Quantum bond vibrations in the dianion of corannulene, C₂₀H₁₀²⁻

In a Su–Schrieffer–Heeger model without Coulomb terms, 22 π electrons in all, each of spin ½, move on 20 carbon atoms, bonded along 1–2–3–4–5–6–7–8–9–10–11–12–13–14–15–16–17–18–19–20–12, 1–15, 3–17, 6–18, 9–19, 16–20. The one-electron matrix h has −t on each of the 25 bonds, and each t is the coordinate of its own untruncated oscillator, with the potential (t − 1)²/κ and the quantum ω. In units of an unstrained bond's hopping, κ = 0.8 and ω = 0.1. Enclose the ground energy E, counted from the free oscillators' zero-point energy.

Bounds are rounded outwards (lower ones down, upper ones up), and both terms of a bond's energy are rounded so as to lower it. The tables' gaps come from the printed numbers.

At t = 1, det(x + h) = (x + 1)(x³ − 3x² − x + 5)(x⁴ − x³ − 3x² + x + 1)²(x⁴ + 2x³ − 4x² − 5x + 5)². The occupied Hückel levels are −2.675, −2.095, −2.095, −1.539, −1.467, −1.467, −0.777, −0.777, −0.738, −0.738, 0.477, which before rounding give −27.783. A Lewis structure that doubles 1–2, 3–17, 4–5, 6–18, 7–8, 9–19, 10–11, 12–20, 13–14, at t = 1.8, gives E ≤ −9·2.8 = −25.2.

At any geometry the electrons' energy is at least −tr|X| + 2μ, with X = h − μ, and tr|X| ≤ tr(A + XA⁻¹X)/2 for every matrix A > 0. That is quadratic in the t's, so H lies above a set of softened harmonic oscillators. For μ = 0 and a diagonal A, each atom adds −A/2. A bond gains −ct², with c the mean of 1/A on its two atoms, and its ground energy is −c/(1 − κc) + (ω/2)(√(1 − κc) − 1).
A = 2.4, as in McClelland's bound, gives E ≥ −20·1.2 − 25(0.625 + 0.0092) = −39.855. Better, take A = 2.2 on the ten atoms with two bonds and 2.6 on the ten atoms with three bonds:
five bonds of type 2–2: c = 5/11, 1 − κc = 7/11, energy −0.7143 − 0.0102
ten bonds of type 2–3: c = 60/143, 1 − κc = 95/143, energy −0.6316 − 0.0093
ten bonds of type 3–3: c = 5/13, 1 − κc = 9/13, energy −0.5556 − 0.0084
So E ≥ −(10·2.2 + 10·2.6)/2 − 5·0.7245 − 10·0.6409 − 10·0.564 = −39.6715.

From above, relaxing the bonds to t = 1 + κp, with p the bond order, moves the levels to −3.81, −3.03, −3.02, −2.30, −2.13, −2.11, −1.26, −1.18, −1.06, −1.00, 0.58, at an elastic cost of 6.448. From the unrounded levels, that determinant gives E ≤ −34.182, and mixing in states with one phonon and one electron–hole pair gives E ≤ −34.288 (90 ms). The unrounded levels' HOMO–LUMO gap goes from 0 to 0.263. The tables give upper minus lower bound relative to the upper bound's gain over Hückel, here 6.505. The choice A = |X|, with μ at the Fermi level, makes the inequality exact at one geometry. At the relaxed one its diagonal is 1.94, 1.98, 2.24, 1.97, 1.89, 2.30, 1.89, 1.97, 2.24, 1.98, 1.94, 2.28, 1.92, 1.92, 2.28, 2.26, 2.25, 2.27, 2.25, 2.26. The first two rows are worked above, and the last bound is a separate certificate with a full matrix A.
A | E ≥ | gap
a number | −39.855 | 86%
by number of bonds | −39.6715 | 83%
|X| with every t ≈ 1.44 | no bound: A is singular | undefined
|X| at the relaxed geometry | no bound: the oscillators are unstable | undefined
optimized (30 ms) | −34.867 | 8.9%

The optimized A leaves frequencies of 0.31 to 0.82 times ω. Against the determinant it loses 0.685, 28% of that in the potential's minimum and 72% in zero-point energy, while the phonon admixture gains 0.106. Uncertified:
bonds | relaxed t | mean t in the lower bound
1–2, 10–11 | 1.66 | 1.55
1–15, 11–12 | 1.31 | 1.43
2–3, 9–10 | 1.36 | 1.43
3–4, 8–9 | 1.52 | 1.43
3–17, 9–19 | 1.32 | 1.37
4–5, 7–8 | 1.51 | 1.55
5–6, 6–7 | 1.43 | 1.43
6–18 | 1.44 | 1.37
12–13, 14–15 | 1.55 | 1.43
12–20, 15–16 | 1.39 | 1.37
13–14 | 1.42 | 1.55
16–17, 19–20 | 1.48 | 1.42
16–20 | 1.36 | 1.42
17–18, 18–19 | 1.41 | 1.42

one change | range of relaxed t | E ≥, relaxed A | E ≥, optimized A | E ≤ | gap
ω = 0.03 | as above | unstable | −34.496 | −34.217 | 4.3%
ω = 0.3 | as above | unstable | −35.724 | −34.454 | 19%
ω = 0.5 | as above | unstable | −36.457 | −34.589 | 27%
ω = 1 | as above | unstable | −38.077 | −34.853 | 46%
κ = 0.1 | 1.04 to 1.08 | unstable | −28.767 | −28.598 | 21%
κ = 0.2 | 1.08 to 1.16 | unstable | −29.662 | −29.411 | 15%
κ = 0.3 | 1.12 to 1.24 | unstable | −30.541 | −30.224 | 13%
κ = 1.2 | 1.43 to 2.01 | unstable | −38.316 | −37.550 | 7.8%
κ = 1.5 | 1.51 to 2.29 | unstable | −40.923 | −40.006 | 7.5%